Consistent marginals for the spin-(½, 1) XYZ chain

Each cell n ∈ ℤ has spins aₙ and bₙ of lengths ½ and 1 (ħ = 1), and

H = Σₙ [−aˣₙbˣₙ − bˣₙaˣₙ₊₁ − 0.5 (aʸₙbʸₙ + bʸₙaʸₙ₊₁) − 0.2 (aᶻₙbᶻₙ + bᶻₙaᶻₙ₊₁)].

Bound the ground-state energy per cell, e, by requiring a cluster's density matrix to look translation invariant.

Gaps and percentages come from the printed, rounded numbers, unless stated otherwise.

On the consecutive sites a₁, b₁, a₂, b₂ (written a₁…b₂), sharing each term equally among its copies gives

K = −(1/2) (aˣ₁bˣ₁ + aˣ₂bˣ₂ + bʸ₁aʸ₂) − bˣ₁aˣ₂ − (1/4) (aʸ₁bʸ₁ + aʸ₂bʸ₂) − (1/10) (aᶻ₁bᶻ₁ + aᶻ₂bᶻ₂) − (1/5) bᶻ₁aᶻ₂,

whose translates add up to H. The sectors of K begin at −1.016 for even parity of the number of steps down from all spins up and −1.01754 for odd. So e ≥ −1.01754 (bounds are verified and rounded outwards). Averaged over translations, the true state has the same reduced density matrix (marginal) on a₁b₁ and a₂b₂, and minimizing ⟨K⟩ under that condition raises the bound to −1.01409. To see what matters, each row below requires one more operator to have the same mean on all its copies in the cluster. Each was picked for its gain and simplicity, from up to 13 tried at that step. Any last rows that gained almost nothing are left out.

operator | copies' means in the previous optimal density matrix | e ≥ | part of the full gain so far
(bˣₙ)² | 0.983, 0.996 | −1.01549 | 59%
aˣₙbˣₙ | 0.493, 0.486 | −1.01409 | 100%

The multipliers of these conditions add terms that cancel between translates. Rounded, they give the certificate

K′ = −0.16 aˣ₁bˣ₁ − 0.84 aˣ₂bˣ₂ − bˣ₁aˣ₂ − 0.25 aʸ₁bʸ₁ − 0.25 aʸ₂bʸ₂ − 0.5 bʸ₁aʸ₂ − 0.1 aᶻ₁bᶻ₁ − 0.1 aᶻ₂bᶻ₂ − 0.2 bᶻ₁aᶻ₂ − 0.38 (bˣ₁)² + 0.38 (bˣ₂)².

The sectors of K′ begin at −1.013 for even parity and −1.01409 for odd. So e ≥ −1.01409.

On b₁…b₃, equal shares give −1.01448, and equal marginals on b₁a₂b₂ and b₂a₃b₃ give −1.01243.

operator | copies' means in the previous optimal density matrix | e ≥ | part of the full gain so far | lost if only this row is dropped (from unrounded values)
aˣₙbˣₙ | 0.490, 0.493 | −1.01431 | 8% | 50%
bˣₙaˣₙ₊₁ | 0.494, 0.488 | −1.01334 | 56% | 0.2%
(bᶻₙ)² | 0.456, 0.494, 0.456 | −1.01270 | 87% | 6%
(bˣₙ)² | 0.995, 0.992, 0.995 | −1.01265 | 89% | 7%
aʸₙbʸₙ | 0.043, 0.047 | −1.01256 | 94% | 5%

Rounded, the multipliers of these conditions give

K″ = −0.901 aˣ₂bˣ₂ − 0.099 aˣ₃bˣ₃ − 0.426 bˣ₁aˣ₂ − 0.574 bˣ₂aˣ₃ − 0.311 aʸ₂bʸ₂ − 0.189 aʸ₃bʸ₃ − 0.25 bʸ₁aʸ₂ − 0.25 bʸ₂aʸ₃ − 0.1 aᶻ₂bᶻ₂ − 0.1 aᶻ₃bᶻ₃ − 0.1 bᶻ₁aᶻ₂ − 0.1 bᶻ₂aᶻ₃ − 0.002 (bᶻ₁)² + 0.012 (bᶻ₂)² − 0.01 (bᶻ₃)² + 0.16 (bˣ₁)² − 0.188 (bˣ₂)² + 0.028 (bˣ₃)².

The sectors of K″ begin at −1.012551 for even parity and −1.012824 for odd. So e ≥ −1.01283. The last row's −1.01256 uses the multipliers before rounding, and the full −1.01243 uses all the conditions, in separate certificates.

Matrix-product states of bond dimension χ give e ≤ −1.012186 (χ = 2) and −1.012204 (χ = 4 to 32). The best product state found has −1.000000, so the correlation energy is about 0.012204. The table's three lower bounds impose no condition, equal means for the terms of H, and equal marginals. The gap from the third to −1.012204 is given relative to the correlation energy.

best cluster tried of each length | states | no condition | terms of H | marginals | gap | time
b₁a₂b₂ | 18 | −1.0171 | −1.0171 | −1.0171 | 40% | 0.03 s
a₁…b₂ | 36 | −1.01754 | −1.0153 | −1.01409 | 15% | 0.04 s
b₁…b₃ | 108 | −1.01448 | −1.01288 | −1.01243 | 1.9% | 0.09 s
a₁…b₃ | 216 | −1.0152 | −1.01234 | −1.012245 | 0.34% | 0.5 s
a₁…a₄ | 432 | −1.0166 | −1.012249 | −1.012223 | 0.16% | 3 s

Hence −1.012223 ≤ e ≤ −1.012204. The lower bound comes from the marginals on a₁…a₄, by a separate certificate that is not printed.

uncertified mean | optimum on 4 spins | on 7 | trial state
aˣₙbˣₙ | 0.490 | 0.493 | 0.493
bˣₙaˣₙ₊₁ | 0.490 | 0.493 | 0.493
aʸₙbʸₙ | 0.053 | 0.042 | 0.042
bʸₙaʸₙ₊₁ | 0.053 | 0.042 | 0.042
aᶻₙbᶻₙ | −0.045 | −0.039 | −0.039
bᶻₙaᶻₙ₊₁ | −0.045 | −0.039 | −0.039
(bˣₙ)² | 0.989 | 0.993 | 0.993

The optimum has entropy under 0.01 bits on a₁…b₂ but 1.09 on a₁b₁, a drop that no translation-invariant state can have. On a₁…a₄ the drop is 0.14 bits.

With coefficient g on O = aᶻₙbᶻₙ + bᶻₙaᶻₙ₊₁, equal marginals within a₁…b₃ and freshly optimized trial states with χ ≤ 16 give:

g | e ≥ | e ≤ | product state | gap | ⟨O⟩ at the optimum | in the trial state
−0.1 | −1.021271 | −1.021201 | −1.000000 | 0.33% | −0.102 | −0.101
−0.2 | −1.012245 | −1.012204 | −1.000000 | 0.34% | −0.079 | −0.078
−0.3 | −1.005595 | −1.005573 | −1.000000 | 0.39% | −0.054 | −0.054
−0.4 | −1.001446 | −1.001438 | −1.000000 | 0.56% | −0.028 | −0.028
−0.6 | −1.001583 | −1.001561 | −1.000000 | 1.4% | 0.033 | 0.032